Handy–Bessis bounds for the potential 2/r + r (two dimensions, ℓ = 3)

A particle in two dimensions has H = ½p² + V(r), with V = 2/r + r and ħ = m = 1. Its angular momentum is ℓ = 3. Bound the lowest level of this sector, E₀.

Bounds, including derived ones, are rounded outwards (lower ones down, upper ones up). Widths and widening factors come from the printed numbers.

The reduced radial function u obeys −0.5u″ + Uu = Eu, with U = 4.375r⁻² + 2r⁻¹ + r, and vanishes at the origin like r^(7/2). The lowest state has no node, so μₜ = ∫rᵗ Gu dr, with G = r^(7/2), are the moments of a positive measure. For a test function Gh, (H − E)Gh = GR with
  R = −0.5h″ − 3.5r⁻¹h′ + (r + 2r⁻¹ − E)h.
At E = E₀, ∫GRu dr = 0. Taking h = rᵗ gives
  μₜ₊₁ − Eμₜ + 2μₜ₋₁ − 0.5t(t + 6)μₜ₋₂ = 0
With μ₀ = 1, in terms of E and μ₁,
  μ₋₁ = 0.5E − 0.5μ₁
  μ₂ = −2 + 1.75E − 1.75μ₁ + Eμ₁
  μ₃ = 8 − 2E + 1.75E² − 2μ₁ − 1.75Eμ₁ + E²μ₁
  μ₄ = 4 + 4.5E − 2E² + 1.75E³ + 17μ₁ − 4Eμ₁ − 1.75E²μ₁ + E³μ₁
  μ₅ = −56 + 43E + E² − 2E³ + 1.75E⁴ − 31μ₁ + 40.5Eμ₁ − 6E²μ₁ − 1.75E³μ₁ + E⁴μ₁

Their Hankel matrix must be positive, also when weighted by r⁻¹. For instance,
  μ₂ − μ₁² = −2 + 1.75E − 1.75μ₁ + Eμ₁ − μ₁² ≥ 0
  μ₁μ₃ − μ₂² = (−64 + 112E − 49E² + 16μ₁ + 130Eμ₁ − 28E²μ₁ − 81μ₁² + 28Eμ₁²)/16 ≥ 0
Where that fails, some h has R > 0, which the integral above forbids at E₀. At E = 4.4,
  h = r⁵ + 200r⁴ − 4500r³ + 36800r² − 133800r + 184300
  h′ = 5r⁴ + 800r³ − 13500r² + 73600r − 133800
  h″ = 20r³ + 2400r² − 27000r + 73600
  R = r⁶ + 195.6r⁵ − 5378r⁴ + 56972.5r³ − 308720r² + 907370r − 1372920 + 836900r⁻¹
R is positive for r > 0, with minimum 100 at r ≈ 4.17. As h > 0 too, the local energy E + R/h exceeds E, and E₀ > 4.4 (Barta).
At E = 4.7,
  h = r⁷ + 2000r⁶ − 56000r⁵ + 620000r⁴ − 3380000r³ + 8870000r² − 7750000r − 4275000
  h′ = 7r⁶ + 12000r⁵ − 280000r⁴ + 2480000r³ − 10140000r² + 17740000r − 7750000
  h″ = 42r⁵ + 60000r⁴ − 1120000r³ + 7440000r² − 20280000r + 17740000
  R = r⁸ + 1995.3r⁷ − 65398r⁶ + 887154.5r⁵ − 6478000r⁴ + 27536000r³ − 68599000r² + 95520000r − 66367500 + 18575000r⁻¹
R is positive for r > 0, with minimum 4900 at r ≈ 3.25. Here h changes sign at r ≈ 4.40. Kept only where h < 0, so that hR < 0, the test function is a trial state of energy below E, so E₀ < 4.7.
The table has the best bounds found as more moments are used, each with an exactly checked h. Diagonalization guides the search for E. The interval's width is relative to the first excitation energy in this sector, E₁ − E₀ ≈ 0.956.

moments up to | matrix size | E₀ | width | seconds
r² | 2 | ≥ 2.81 | — | 0.02
r⁴ | 3 | ≥ 4.04 | — | 0.02
r⁶ | 4 | [4.42, 6.11] | 1.8 | 0.04
r⁸ | 5 | [4.491, 4.66] | 0.18 | 0.04
r¹⁰ | 6 | [4.491, 4.535] | 0.046 | 0.06
r¹² | 7 | [4.519, 4.5265] | 0.0078 | 0.05
r¹⁴ | 8 | [4.5238, 4.5264] | 0.0027 | 0.07
r¹⁶ | 9 | [4.52428, 4.52459] | 3.2×10⁻⁴ | 0.1
r²⁰ | 11 | [4.524379, 4.5243899] | 1.1×10⁻⁵ | 0.2
r²⁴ | 13 | [4.52438517, 4.52438554] | 3.9×10⁻⁷ | 0.2
r²⁸ | 15 | [4.524385355, 4.524385368] | 1.4×10⁻⁸ | 0.3

With moments up to r¹⁰: leaving out the matrix weighted by r⁻¹ widens the interval to [4.491, 4.552], by a factor of 1.4. Any positive factor may multiply both the measure and the test function, which changes the recursion. With moments up to r¹⁰, and factors scaled to the diagonalized state's size:

factor | E₀ | width
exp(−0.6r) | [4.5222, 4.532] | 0.010
exp(−1.5r) | [4.5233, 4.52471] | 0.0015
exp(−4r) | [4.5235, 4.532] | 0.0089

With the factor exp(−1.5r),
  R = −0.5h″ + (1.5 − 3.5r⁻¹)h′ + (r − 1.125 + 7.25r⁻¹ − E)h
  μₜ₊₁ − [1.125 + E]μₜ + 0.25(6t + 29)μₜ₋₁ − 0.5t(t + 6)μₜ₋₂ = 0
At E = 4.5,
  h = r⁵ + 20r⁴ − 320r³ + 1200r² − 1090r + 800
  h′ = 5r⁴ + 80r³ − 960r² + 2400r − 1090
  h″ = 20r³ + 240r² − 1920r + 2400
  R = r⁶ + 14.375r⁵ − 417.75r⁴ + 3237.5r³ − 12000r² + 23551.25r − 23637.5 + 9615r⁻¹
R is positive for r > 0, with minimum 2.2 at r ≈ 2.50. Also h > 0, so E₀ > 4.5.
At E = 4.53,
  h = r⁷ + 300r⁶ − 5200r⁵ + 31000r⁴ − 71000r³ + 53000r² − 84000r − 1000
  h′ = 7r⁶ + 1800r⁵ − 26000r⁴ + 124000r³ − 213000r² + 106000r − 84000
  h″ = 42r⁵ + 9000r⁴ − 104000r³ + 372000r² − 426000r + 106000
  R = r⁸ + 294.345r⁷ − 6878.75r⁶ + 65235.5r⁵ − 333805r⁴ + 1008255r³ − 1837965r² + 1975770r − 1153345 + 286750r⁻¹
R is positive for r > 0, with minimum 80 at r ≈ 1.93. Here h changes sign at r ≈ 5.62, so E₀ < 4.53.

moments up to | E₀ with this factor | width | seconds
r² | ≥ 4.30 | — | 0.02
r⁴ | [4.33, 4.64] | 0.32 | 0.05
r⁶ | [4.509, 4.58] | 0.074 | 0.06
r⁸ | [4.5197, 4.5280] | 0.0087 | 0.04
r¹⁰ | [4.5233, 4.52471] | 0.0015 | 0.05
r¹² | [4.524354, 4.52461] | 2.7×10⁻⁴ | 0.05
r¹⁴ | [4.524359, 4.524393] | 3.6×10⁻⁵ | 0.07
r¹⁶ | [4.5243844, 4.5243874] | 3.1×10⁻⁶ | 0.08
r²⁰ | [4.52438530, 4.524385370] | 7.3×10⁻⁸ | 0.1

Together, these bounds put E₀ in [4.524385355, 4.524385368]. E₀ is concave in the coefficient of r in V, with slope ⟨r⟩. The same method gives E₀ ≥ 4.41329656 at 0.96 and E₀ ≥ 4.63384893 at 1.04. The chords to E₀ ≤ 4.524385368 at 1 put ⟨r⟩ in [2.736, 2.778], and diagonalization gives 2.757.

Perturbation theory about the Coulomb potential −5.25/r, whose lowest state is r^(7/2) exp(−1.5r), multiplies that state by 1 + h₁ + h₂ + …, with
  h₁ = (87r − 14r²)/42
  h₂ = (60561r² − 20356r³ + 1764r⁴)/31752
Its partial sums, of the terms as rounded, compare with the best bounds on E₀ as follows.

order | energy term | sum | (sum − nearer bound)/(E₁ − E₀)
0 and 1 | 781/168 ≈ 4.649 | 4.649 | 0.13
2 | −283/1176 ≈ −0.241 | 4.408 | −0.12
3 | 3208/11907 ≈ 0.269 | 4.677 | 0.16
4 | ≈ −0.504 | 4.173 | −0.37
5 | ≈ 1.692 | 5.865 | 1.4
6 | ≈ −7.957 | −2.092 | −6.9

Let E* be the lowest level for ℓ = 4. With test functions r^(9/2) exp(−1.5r) h,
  R = −0.5h″ + (1.5 − 4.5r⁻¹)h′ + (r − 1.125 + 8.75r⁻¹ − E)h
  μₜ₊₁ − [1.125 + E]μₜ + 0.25(6t + 35)μₜ₋₁ − 0.5t(t + 8)μₜ₋₂ = 0
  μ₋₁ = (9 + 8E − 8μ₁)/70
  μ₂ = (−2708 + 144E + 171μ₁ + 280Eμ₁)/280
  μ₃ = (−1972 − 20368E + 1152E² − 24781μ₁ + 3888Eμ₁ + 2240E²μ₁)/2240
At E = 4.99,
  h = r⁵ + 1000r⁴ − 11700r³ + 40000r² − 31000r + 22500
  h′ = 5r⁴ + 4000r³ − 35100r² + 80000r − 31000
  h″ = 20r³ + 12000r² − 70200r + 80000
  R = r⁶ + 993.885r⁵ − 17798.75r⁴ + 126263r³ − 454625r² + 875115r − 855337.5 + 336375r⁻¹
R is positive for r > 0, with minimum 95 at r ≈ 2.86. Also h > 0, so E* > 4.99.
At E = 5.07,
  h = r⁵ − 20r⁴ + 140r³ − 350r² + 60r + 160
  h′ = 5r⁴ − 80r³ + 420r² − 700r + 60
  h″ = 20r³ − 240r² + 840r − 700
  R = r⁶ − 26.195r⁵ + 280.15r⁴ − 1544.8r³ + 4563.25r² − 6634.2r + 3123.8 + 1130r⁻¹
R is positive for r > 0, with minimum 1.5 at r ≈ 2.38. Here h changes sign at r ≈ 0.969 and 5.91, so E* < 5.07.
Moments up to r²⁰ put E* in [5.01841419, 5.018414275], and E* − E₀ in [0.494028822, 0.494028920].